Second-order bounds on the occupation of 4a″ in HPP⁻

HPP⁻ lies in the yz plane, with z pointing from P to P′ and H on the +y side. It has P–H = 1.50 Å, P–P′ = 2.02 Å and ∠HPP′ = 108°. Ĥ is the Coulomb Hamiltonian of 8 electrons (24 more are frozen) in 7 orbitals: 11a′² 12a′² 3a″² 13a′² of Hartree–Fock (RHF) in aug-cc-pVDZ, and the span of their 3 most occupied MP2 natural virtuals. Its rounded integrals define a finite-basis problem, not the continuum one. Energies are in Eh, with totals counted from E(RHF) = −682.044 Eh. The Fock levels are 11a′ −0.263 (44% on P), 12a′ −0.174 (54% on P), 3a″ −0.137 (62% on P), 13a′ −0.068 (82% on P′), 4a″ 0.270 (60% on P′), 14a′ 0.500 and 15a′ 0.520 (54% on P′). Percentages are uncertified weights of orbitals on atoms and, below, of vectors in excitations i → a of the RHF determinant (only the largest are listed).

ψ is the lowest of 260 ¹A′ states (in Cs), and A is the occupation of 4a″, the number of electrons in that orbital. Operators are projected on these states. Enclose ⟨A⟩ in ψ with a width quadratic in the error of the trial states φ: configuration interaction truncated by excitation rank. A sharp floor under the second level may be used. Bounds are rounded outwards. Widths are taken from the printed bounds; other table entries, intermediate steps and diagnostics use unrounded values.

As exceptions, shares of the width and ratios quoted in the text come from the printed numbers. The bound s on the sine of φ's angle to ψ is rounded up.

The one-electron matrix of A has the rounded eigenvalues 0 (×6), 1. Filling the unrounded ones from either end with 4 pairs gives A₋ = 0 ≤ A ≤ A₊ = 2. The second ¹A′ level (76% 13a′² → 4a″²), rounded down, is β = 0.158. A verified Cholesky factorization of Ĥ − β plus a rank-one term proves that only ψ lies below it (this step needs the whole matrix, and is not timed below). Let E and a be the means in φ, r = (Ĥ − E)φ, σ = ‖r‖ and f = (A − a)φ. By Temple and Eckart, the sine of φ's angle to ψ is at most s = σ/√(σ² + (β − E)²).

For x ⊥ φ, subtracting [Ĥ, |x⟩⟨φ| − |φ⟩⟨x|] from A leaves ⟨A⟩ unchanged since ψ is an eigenstate (the hypervirial theorem). In φ, the mean becomes a′ = a − 2⟨r, x⟩ and the spread ρ = ‖f − Kx‖, where K is Ĥ − E projected off φ. Splitting ψ along and across φ then puts ⟨A⟩ between a′ ∓ 2sρ + s²(A∓ − a′ ∓ 2σ‖x‖), and solving Kx ≈ f removes the term linear in s.

CISDTQ has E = −0.0520 and σ = 0.01049, so s = 0.01049/√(0.01049² + 0.2100²) ≈ 0.0499. It has a = 0.08737, ‖f‖ = 0.3862 and ⟨r, f⟩ = 0. On f, K has mean 0.51336 and root mean square 0.55811, so the best multiple is x = (0.51336/0.55811²) f = 1.65 f, with ρ = 0.3862×√(1 − (0.51336/0.55811)²) ≈ 0.152. With x minimizing ρ among m vectors f, Kf, …:
m | ms | ρ | ‖x‖ | a′ | 2sρ | lower | upper
0 | – | 0.386 | 0 | 0.08737 | 0.0385 | 0.048 | 0.131
1 | 0.3 | 0.152 | 0.637 | 0.08737 | 0.0151 | 0.072 | 0.108
2 | 1 | 0.0775 | 0.817 | 0.08795 | 0.00773 | 0.079 | 0.101
4 | 2 | 0.0258 | 0.910 | 0.08752 | 0.00257 | 0.084 | 0.095
8 | 2 | 0.00241 | 0.940 | 0.08758 | 0.000241 | 0.0870 | 0.0927
16 | 3 | 2.20×10⁻⁵ | 0.940 | 0.08758 | 2.20×10⁻⁶ | 0.0873 | 0.0924

At m = 8 the bounds are 0.08758 − 0.000241 − 0.00249×(0.088 + 0.020) and 0.08758 + 0.000241 + 0.00249×(1.912 + 0.020). The two terms in ρ are then 8.5% of the width, against 93% at m = 0. The last x is 68% 3a″² → 4a″², 12% 13a′² → 4a″² and 7.9% 3a″ → 4a″, and its largest contributions to a′ − a are 6.6×10⁻⁵ (12a′² 3a″² 13a′² → 4a″² 14a′² 15a′²), 3.3×10⁻⁵ (12a′² 3a″² 13a′ → 4a″² 14a′ 15a′²) and 2.4×10⁻⁵ (11a′ 12a′ 3a″² 13a′² → 4a″² 14a′² 15a′²).

Diagonalization gives 0.0876, from which these errors are counted. Each row uses the first m within 15% of its best width, and the last column divides its width by 0.0876, the distance from RHF's 0 to the uncertified true 0.0876 (A₋ or A₊ marks a bound no better than that):
φ | dimension | σ | s | error of a | of the last a′ | width at m = 0 | m used | lower | upper | relative width
RHF | 1 | 0.212 | 0.802 | −0.088 | −0.088 | 1.3 | 0 | A₋ | 1.3 | 15
CISD | 51 | 0.0673 | 0.310 | −0.013 | −0.0037 | 0.48 | 8 | 0.06 | 0.29 | 2.6
CISDT | 134 | 0.0597 | 0.277 | −0.010 | −0.0029 | 0.43 | 8 | 0.06 | 0.25 | 2.2
CISDTQ | 222 | 0.0105 | 0.0499 | −0.00025 | −4.5×10⁻⁵ | 0.083 | 8 | 0.0870 | 0.0927 | 0.065
CISDTQ5 | 253 | 0.00695 | 0.0331 | −0.00014 | −2.3×10⁻⁵ | 0.055 | 8 | 0.0873 | 0.0899 | 0.030

For RHF the commutator gains less than 15%. From CISD to CISDTQ5, s falls 9.4-fold, the plain width 8.7-fold and the corrected one 88-fold. The largest changes of occupation from RHF are 3a″ −0.080, 13a′ −0.028, 4a″ +0.088, 14a′ +0.027 and 15a′ +0.028 (uncertified).

Changing P–P′ from 2.02 Å, with new orbitals, CISDTQ5 gives:
P–P′ | RHF | range | s | m | ρ | a′ | lower | upper
1.80 Å | 0 | [0, 2] | 0.022 | 8 | 0.0012 | 0.0589 | 0.0588 | 0.0599
2.40 Å | 0 | [0, 2] | 0.054 | 16 | 9.6×10⁻⁵ | 0.1512 | 0.1507 | 0.1567
2.70 Å | 0 | [0, 2] | 0.062 | 16 | 0.00013 | 0.1800 | 0.1792 | 0.1872
3.20 Å | 0 | [0, 2] | 0.061 | 8 | 0.0025 | 0.0347 | 0.0342 | 0.0424

So ⟨A⟩ is higher at 2.70 Å than at any other value shown.